When does the finite-range well r²(1 − r²)² first bind in four dimensions, ℓ = 0? Pointwise and averaged bounds

Take H = −∇² − g v(r) (ħ = 1, mass ½) in the continuum in four dimensions, with v(r) = r²(1 − r²)² for r < 1 and v = 0 beyond. Bound states with ℓ = 0 appear at g = g₁, g₂, …. Write the radial function at zero energy as f, and bound g₁ by iterating from f₀ = 1 − 2r/3. Compare the start 1 − r⁴/3, and the case of ℓ = 1.

Bounds are rounded outwards (lower ones down, upper ones up), and Temple's parameter ρ is rounded down. Errors and gaps come from the printed numbers.

Let h = Gf be the bounded solution of −h″ − 3h′/r = v f on r ≤ 1 with h′(1) = −2h(1), which joins on to the radial function 1/r² outside. G has a positive kernel and eigenvalues 1/gⱼ, so g₁ lies between the extremes of f/Gf for any positive f (Collatz–Wielandt). Put fₙ₊₁ = Gfₙ.

v f₀ = r² − 2r³/3 − 2r⁴ + 4r⁵/3 + r⁶ − 2r⁷/3
f₁ = 187/15120 − r⁴/24 + 2r⁵/105 + r⁶/24 − 4r⁷/189 − r⁸/80 + 2r⁹/297
f₀/f₁ has an interior minimum just above 61.6 at r ≈ 0.53, and has its maximum 1/(187/15120) = 15120/187 ≈ 80.856 at r = 0. Then f₂ and f₃ are found in the same way, but not written out.

G is symmetric, so aᵢ₊ⱼ = ∫₀¹ r³ v fᵢ fⱼ dr depends only on i + j, and each aₖ/aₖ₊₁ is a Rayleigh quotient above g₁.
a₀ = 1/6 − 4/21 − 7/36 + 8/27 + 1/90 − 4/33 + 1/27 = 23/4620 ≈ 0.004978355
a₁ ≈ 0.00007711618895, a₀/a₁ ≈ 64.55655
a₂ ≈ 1.197117155×10⁻⁶, a₁/a₂ ≈ 64.41825
a₃ ≈ 1.858717243×10⁻⁸, a₂/a₃ ≈ 64.40555
a₄ ≈ 2.886025218×10⁻¹⁰, a₃/a₄ ≈ 64.40405

Temple's inequality needs a number ρ ≤ g₂. Here Tr G = ∫₀¹ r v dr/2 = 1/48 ≈ 0.020833, so g₁ ≤ a₁/a₂ ≤ 64.42 gives g₂ ≥ 1/(1/48 − 1/64.42) ≥ 188. With ρ = 188, g₁ ≥ (ρaₖ₊₁ − aₖ)/(ρaₖ₊₂ − aₖ₊₁) if the numerator is positive, and k = 0 gives about 0.00951949/0.000147942. The row for fₙ gives the extremes of fₙ₋₁/fₙ, and then Temple's lower and Rayleigh's upper bound from the unrounded moments up to a₂ₙ, each pair with its relative gap.

iterate | least ratio | greatest | gap/g₁ | Temple | Rayleigh | gap/g₁
f₁ | 61.6 | 80.9 | 30% | 64.346 | 64.419 | 0.11%
f₂ | 64.02 | 65.01 | 1.5% | 64.40327 | 64.40406 | 0.0012%
f₃ | 64.324 | 64.471 | 0.23% | 64.403803 | 64.4038193 | 0.000025%

A validated node count gives 64.40381396 < g₁ < 64.40381397, and g₂ ≈ 419.9. Measured from the middle of that interval, the last step divided the least ratio's error by 4.8 and Rayleigh's by 46. Knowing g₂ ≥ 419 would raise Temple's bound at f₂ to 64.403781, and cut its error from 0.00084% to 0.000051%.

Starting instead from f₀ = 1 − r⁴/3:
v f₀ = r² − 2r⁴ + 2r⁶/3 + 2r⁸/3 − r¹⁰/3
f₁ = 7/360 − r⁴/24 + r⁶/24 − r⁸/120 − r¹⁰/180 + r¹²/504
f₀/f₁ has its minimum 1/(7/360) = 360/7 ≈ 51.429 at r = 0, and has its maximum (2/3)/(19/2520) = 1680/19 ≈ 88.421 at r = 1.
v f₁ = 7r²/360 − 7r⁴/180 − r⁶/45 + r⁸/8 − 2r¹⁰/15 + 19r¹²/360 + r¹⁴/210 − r¹⁶/105 + r¹⁸/504
f₂ = 19/60480 − 7r⁴/8640 + 7r⁶/8640 + r⁸/3600 − r¹⁰/960 + r¹²/1260 − 19r¹⁴/80640 − r¹⁶/60480 + r¹⁸/37800 − r²⁰/221760
f₁/f₂ has its minimum (7/360)/(19/60480) = 1176/19 ≈ 61.895 at r = 0, and has its maximum (19/2520)/(1513/13305600) = 100320/1513 ≈ 66.305 at r = 1.
a₀ = 1/6 − 1/4 + 1/30 + 1/9 − 5/126 − 1/72 + 1/162 = 311/22680 ≈ 0.01371252
a₁ = 6767/32432400 ≈ 0.0002086494, a₀/a₁ = 444730/6767 ≈ 65.72041
a₂ ≈ 3.230686×10⁻⁶, a₁/a₂ = 257687360/3989981 ≈ 64.58361
So a₁/a₂ gives g₁ ≤ 64.59, an error of 0.29% instead of 0.024%, and f₁/f₂ lies between 61.8 and 66.4, a gap of 7.1% instead of 1.5%.

For ℓ = 1, the radial function is r f, −h″ − 5h′/r = v f with h′(1) = −4h(1), and aᵢ₊ⱼ = ∫₀¹ r⁵ v fᵢ fⱼ dr. From f₀ = 1 − 4r/5:
v f₀ = r² − 4r³/5 − 2r⁴ + 8r⁵/5 + r⁶ − 4r⁷/5
f₁ = 269/50400 − r⁴/32 + 4r⁵/225 + r⁶/30 − 8r⁷/385 − r⁸/96 + 4r⁹/585
f₀/f₁ has an interior minimum just above 139 at r ≈ 0.46, and has its maximum (1/5)/(173/205920) = 41184/173 ≈ 238.06 at r = 1. Then f₂ is found in the same way, but not written out.
a₀ = 1/8 − 8/45 − 17/125 + 16/55 − 7/300 − 8/65 + 8/175 = 12931/9009000 ≈ 0.001435342
a₁ ≈ 8.7294946×10⁻⁶, a₀/a₁ ≈ 164.4245
a₂ ≈ 5.4010040×10⁻⁸, a₁/a₂ ≈ 161.6273
a₃ ≈ 3.3534515×10⁻¹⁰, a₂/a₃ ≈ 161.0581
a₄ ≈ 2.0838764×10⁻¹², a₃/a₄ ≈ 160.9237
Tr G = 1/96 ≈ 0.010417 and g₁ ≤ a₁/a₂ ≤ 161.7 allow ρ = 236. Temple's quotient at f₂ is about (2.51314×10⁻⁸)/(1.56450×10⁻¹⁰), so the moments give 160.63 ≤ g₁ ≤ 160.924, while f₁/f₂ lies between 153.1 and 169.8. These gaps are 0.18% and 10% of the node count's g₁ ≈ 160.9.